Pairing of 15 active neutrons in the orbits above ¹⁰⁰Sn: quasi-spin bounds

Above a frozen core, the model keeps five levels (d5/2, g7/2, s1/2, d3/2, h11/2) at ε = 0, 0.2, 2.4, 2.6, 3 MeV, with room for 3, 4, 1, 2, 6 time-reversed pairs. Of the 15 neutrons, one in h11/2 stays unpaired (seniority 1), and its fixed energy 3 is left out. With p_j pairs in level j, and S₊ = Σ S_j₊ creating a pair in any state,
H = 0.4 p₂ + 4.8 p₃ + 5.2 p₄ + 6 p₅ − G S₊S₋, G = 0.3 MeV.
Bound the lowest energy E in this sector.

Bounds are rounded outwards (lower ones down, upper ones up), and the terms that go into them to the safe side. Gaps come from the printed numbers, unless stated otherwise.

Blocking leaves Ω = 3, 4, 1, 2, 5 places for 7 pairs. The levels are quasi-spins 3/2, 2, 1/2, 1, 5/2, with S_j₊S_j₋ = p_j(Ω_j − p_j + 1). The Fermi sea p = (3, 4, 0, 0, 0) gives E ≤ 1.6 − 0.3·(3·1 + 4·1) = −0.5. The total quasi-spin is ≤ 15/2, so its Casimir gives S₊S₋ ≤ 7·9 = 63 and E ≥ 1.6 − 0.3·63 = −17.3. The state φ that attains 63 fills each level to 7/15, and has energy (7/15)·46.8 − 18.9 ≤ 2.94.

Schur complement. The state φ draws 7 of 15 places without replacement, so its energy variance is (7·8/14)·[257.76/15 − (46.8/15)²] ≤ 29.799. Orthogonal to φ the quasi-spin is ≤ 13/2, so S₊S₋ ≤ 6·8 and H ≥ 1.6 − 0.3·48 = −12.8. The lower root of (2.94 − E)(−12.8 − E) = 29.799 gives E ≥ −14.51.

Pair vibrations (RPA). Close the lowest two levels, with seven pairs and energy 1.6. Let b = S_j₋/√Ω_j above and S_j₊/√Ω_j below. Then b†b is at most the number of excitations and [b, b†] ≤ 1, so Bogoliubov's sum of squares for true bosons, if stable, still bounds H from below. Give the bosons the coupling 0.17, and bound the other 0.13 of G by the Casimir. The modes solve
3/z + 4/(z − 0.4) + 1/(4.8 − z) + 2/(5.2 − z) + 5/(6 − z) = 1/0.17.
At z = 2.267 the left side is at most 1.3234 + 2.1425 + 0.3948 + 0.6819 + 1.3395 < 1/0.17, so this chemical potential is stable, and the roots below that are ≤ 0.148 and 2.267. Their shifts from the closed levels give the zero-point energy, so E ≥ 1.6 − (0.148 − 0) − (2.267 − 0.4) − 0.13·63 ≥ −8.61.

Barta. No off-diagonal element of H is positive, so E is at least the least local energy Hψ/ψ of any ψ > 0. With the amplitude Π x_j^p_j on each placement of the 7 pairs, Hψ/ψ = Σ 2ε_j p_j − G[7 + (Σ p_j/x_j)(Σ (Ω_j − p_j) x_j)]. For x = 1, 1, 0.39, 0.37, 0.34, the five lowest of the 101 fillings p and the highest are
(3, 4, 0, 0, 0): 1.6 − 0.3·(7 + 7·2.83) ≥ −6.45
(0, 0, 1, 2, 4): 39.2 − 0.3·(7 + 19.735·7.34) ≥ −6.36
(0, 0, 0, 2, 5): 40.4 − 0.3·(7 + 20.112·7.39) ≥ −6.29
(0, 0, 1, 1, 5): 40 − 0.3·(7 + 19.9727·7.37) ≥ −6.26
(3, 3, 1, 0, 0): 6 − 0.3·(7 + 8.565·3.44) ≥ −4.94
(0, 4, 0, 0, 3): 19.6 − 0.3·(7 + 12.824·4.81) ≥ −1.01
So E ≥ −6.45.

Two-level pieces. Write H as a sum of four pieces, each with one step of the spectrum and a share of G, so that E is at least the sum of their minima. With q pairs above level k, a piece is tridiagonal in q, for two quasi-spins that Perron–Frobenius makes maximal.
k | piece | quasi-spins | q | lowest ≥
1 | 0.4 q − 0.003 S₊S₋ | 3/2, 6 | 4 to 7 | 1.480
2 | 4.4 q − 0.249 S₊S₋ | 7/2, 4 | 0 to 7 | −4.509
3 | 0.4 q − 0.021 S₊S₋ | 4, 7/2 | 0 to 7 | −0.515
4 | 0.8 q − 0.027 S₊S₋ | 5, 5/2 | 0 to 5 | −0.915
Piece 1 has diagonal (1.483, 1.868, 2.265, 2.674) and off-diagonal −0.003·(√120, √168, √126). Shifted by −1.480, its pivots are 0.00300, 0.0280, 0.731, 1.2 > 0.
Piece 2 has diagonal (−1.743, −0.58, 1.579, 4.734, 8.885, 14.032, 20.175, 27.314) and off-diagonal −0.249·(√56, √168, √270, √320, √300, √216, √98). Shifted by 4.509, its pivots are 2.77, 2.67, 2.19, 1.61, 1.05, 0.782, 7.57, 31 > 0.
Piece 4 has diagonal (−0.756, −0.145, 0.574, 1.401, 2.336, 3.379) and off-diagonal −0.027·(√140, √240, √270, √224, √120). Shifted by 0.915, its pivots are 0.159, 0.128, 0.123, 0.720, 3.02, 4.3 > 0.
Summing all four, E ≥ −4.46.

The projected BCS state (S₁₊ + 0.92 S₂₊ + 0.28 S₃₊ + 0.26 S₄₊ + 0.22 S₅₊)⁷|blocked⟩/7! has a squared norm of about 3.77, the t⁷ coefficient of (1 + t)³ (1 + 0.8464 t)⁴ (1 + 0.0784 t) (1 + 0.0676 t)² (1 + 0.0484 t)⁵. It has ⟨p⟩ ≈ 2.48, 3.20, 0.219, 0.386, 0.719 and, from unrounded values, Σ 2ε_j⟨p_j⟩ ≤ 8.6488 and ⟨S₊S₋⟩ ≥ 41.092, so E ≤ 8.6488 − 0.3·41.092 ≤ −3.678. Barta's least and greatest local energies Hψ/ψ for a converged ψ > 0 (101 components, 20 ms) give −3.738 ≤ E ≤ −3.737, with ⟨p⟩ ≈ 2.50, 3.23, 0.211, 0.364, 0.689. That upper bound is a gain of 3.237 MeV on the sea, of which this projected state misses 1.8%.

The column G = 0.3 gives the gap from each lower bound above to −3.737, as a share of that gain. The other two use their own gains, and retuned, unrounded bounds.
method | G = 0.075 | G = 0.3 | G = 1.2 | time
Casimir | 5713% | 419% | 38% | <1 ms
Schur | 6162% | 333% | 10% | <1 ms
bosons | 4.7% | 151% | 20% | 0.1 s
Barta | 468% | 84% | 2.5% | 30 ms
two-level pieces | 29% | 22% | 0.52% | 90 ms